Sturmian bounds for H₇⁶⁺ as a piece of the face-centred cubic lattice

Nuclei 1–7, each of charge 1, are fixed at (0,0,1), (0,1,0), (0,1,2), (0,2,1), (1,1,1), (2,1,0) and (2,2,1), in units of 4/√2. An electron in ℝ³, at distances r₁, …, r₇ from them, has H = −½Δ − 1/r₁ − … − 1/r₇ in atomic units. We enclose its ground energy E.

Bounds are rounded outwards (lower ones down, upper ones up), and the ratios Mv/v up for E's lower bound and down for its upper one. Gaps and percentages of −E come from the printed bounds.

The point group Cs makes the sites within {1,3}, {2,4} and {6,7} equivalent. The table gives the distances Rᵢⱼ, the potential of the other charges Zⱼ, and ⟨H⟩ (rounded up) in each nucleus's own 1s orbital. Distances, overlaps and matrices are shown rounded, but used unrounded.
site | to 1 | to 2 | to 3 | to 4 | to 5 | to 6 | to 7 | Σ Zⱼ/Rᵢⱼ | 1s energy
1 | 0 | 4 | 4 | 5.66 | 4 | 6.93 | 8 | 1.20 | −1.69
2 | 4 | 0 | 5.66 | 4 | 4 | 5.66 | 6.93 | 1.25 | −1.74
5 | 4 | 4 | 4 | 4 | 0 | 4 | 4 | 1.50 | −1.99
6 | 6.93 | 5.66 | 8 | 6.93 | 4 | 0 | 4 | 1.09 | −1.58
Site 5 gives E ≤ −1.99, and merging all 7 units of charge gives E ≥ −24.5.

In the inner product of −½Δ + k²/2, k/rᵢ = Σₙ Pᵢₙ/n, where Pᵢₙ projects on the n² Sturmians of shell n about site i (hydrogen orbitals, all with exponent k). So H ≥ −k²/2 exactly when K = Σ ZᵢPᵢₙ/n is at most k (Birman–Schwinger). Past shell N, replacing 1/n by 1/(N+1) raises K and gives a lower bound on E, while replacing it by 0 gives an upper bound. As Σₙ Pᵢₙ = 1, either leaves a finite matrix.

For N = 1, K ≤ 3.5 + ½Σ ZᵢPᵢ₁, and that sum's nonzero eigenvalues are those of Mᵢⱼ = S(Rᵢⱼ)Zⱼ, with the overlap S(R) = (1+kR)e^(−kR). For a positive v, the top one lies between the least and greatest (Mv)ᵢ/vᵢ (Collatz–Wielandt). At k = 4.1, S(4) = 1.3×10⁻⁶ and the rest are under 0.0005. With v = 1 the greatest ratio is 1.001. So K ≤ 3.5 + 1.001/2 ≤ 4.1, and E ≥ −8.405.
For the upper bound, K ≥ Σ ZᵢPᵢ₁. At k = 1.17, S(4) = 0.053, S(5.66) = 0.010, S(6.93) = 0.0027 and S(8) = 0.00089. Here are M, with its columns summed over equivalent sites, and a v:
M | 1,3 | 2,4 | 5 | 6,7 | v | Mv/v
1 | 1.053 | 0.063 | 0.053 | 0.004 | 2 | 1.196
2 | 0.063 | 1.053 | 0.053 | 0.013 | 2 | 1.201
5 | 0.105 | 0.105 | 1 | 0.105 | 3 | 1.175
6 | 0.004 | 0.013 | 0.053 | 1.053 | 1 | 1.243
So K reaches 1.175 ≥ 1.17, and E ≤ −0.68445.

More shells, with k tuned, give these bounds in interval arithmetic. Only functions invariant under Cs are needed, as the ground state is positive.
N | functions | tail 7/(N+1) | lower | upper | gap/(−E) | time
1 | 4 | 7/2 | −8.01 | −0.70 | 361% | 20 ms
2 | 19 | 7/3 | −4.51 | −0.92 | 177% | 20 ms
3 | 52 | 7/4 | −3.13 | −1.25 | 93% | 30 ms
4 | 110 | 7/5 | −2.47 | −1.53 | 46% | 40 ms
6 | 329 | 1 | −2.11 | −1.93 | 8.9% | 0.1 s
8 | 732 | 7/9 | −2.059 | −2.011 | 2.4% | 0.6 s
11 | 1804 | 7/12 | −2.046 | −2.027 | 0.94% | 3.3 s
From N = 6 to 11 the gap falls like N^−3.7. The upper bound passes site 5's −1.99 by N = 8. An uncertified Ritz calculation in 337 Gaussians gives −2.038.

A cut only misprices the weight beyond it. Here, uncertified, are the N = 11 trial state's weights ⟨Pᵢₙ⟩ in percent, the Gaussians' ⟨1/rᵢ⟩ = −∂E/∂Zᵢ, and the same derivative of the N = 2 lower bound.
site | n=1 | 2 | 3 | 4 | 5 | 6 | 7 | 8 | n>8 | ⟨1/rᵢ⟩ | at N=2
1 | 1.3 | 3.4 | 10.2 | 22.7 | 30.0 | 19.6 | 6.0 | 2.3 | 4.5 | 0.276 | 1.29
2 | 2.5 | 5.1 | 12.6 | 24.5 | 28.8 | 16.1 | 4.1 | 2.1 | 4.2 | 0.302 | 1.29
5 | 46.0 | 30.1 | 13.4 | 6.1 | 2.7 | 0.7 | 0.4 | 0.2 | 0.4 | 0.845 | 1.64
6 | 0.3 | 1.0 | 4.5 | 14.5 | 27.7 | 28.1 | 14.1 | 4.1 | 5.7 | 0.230 | 1.10
So ⟨−½Δ⟩ ≈ −2.038 + 2×0.276 + 2×0.302 + 0.845 + 2×0.230 ≈ 0.42. Cutting only some sites from 8 shells to 2 drops the lower bound from −2.059 to −2.566 for {6,7} (25% of −E), −2.534 for {1,3} (23%), −2.524 for {2,4} (23%) and −2.113 for {5} (2.7%).

Multiplying every length by t, at N = 8, with the nuclear repulsion U ≥ 4.284/t:
t | E | gap/(−E) | E + U at least
0.25 | [−6.1314, −6.1220] | 0.15% | 11.0
0.5 | [−3.584, −3.567] | 0.48% | 4.98
0.75 | [−2.582, −2.555] | 1.1% | 3.13
1 | [−2.059, −2.011] | 2.4% | 2.22
1.25 | [−1.758, −1.673] | 5.1% | 1.66
1.5 | [−1.59, −1.43] | 11% | 1.26
2 | [−1.43, −1.10] | 30% | 0.712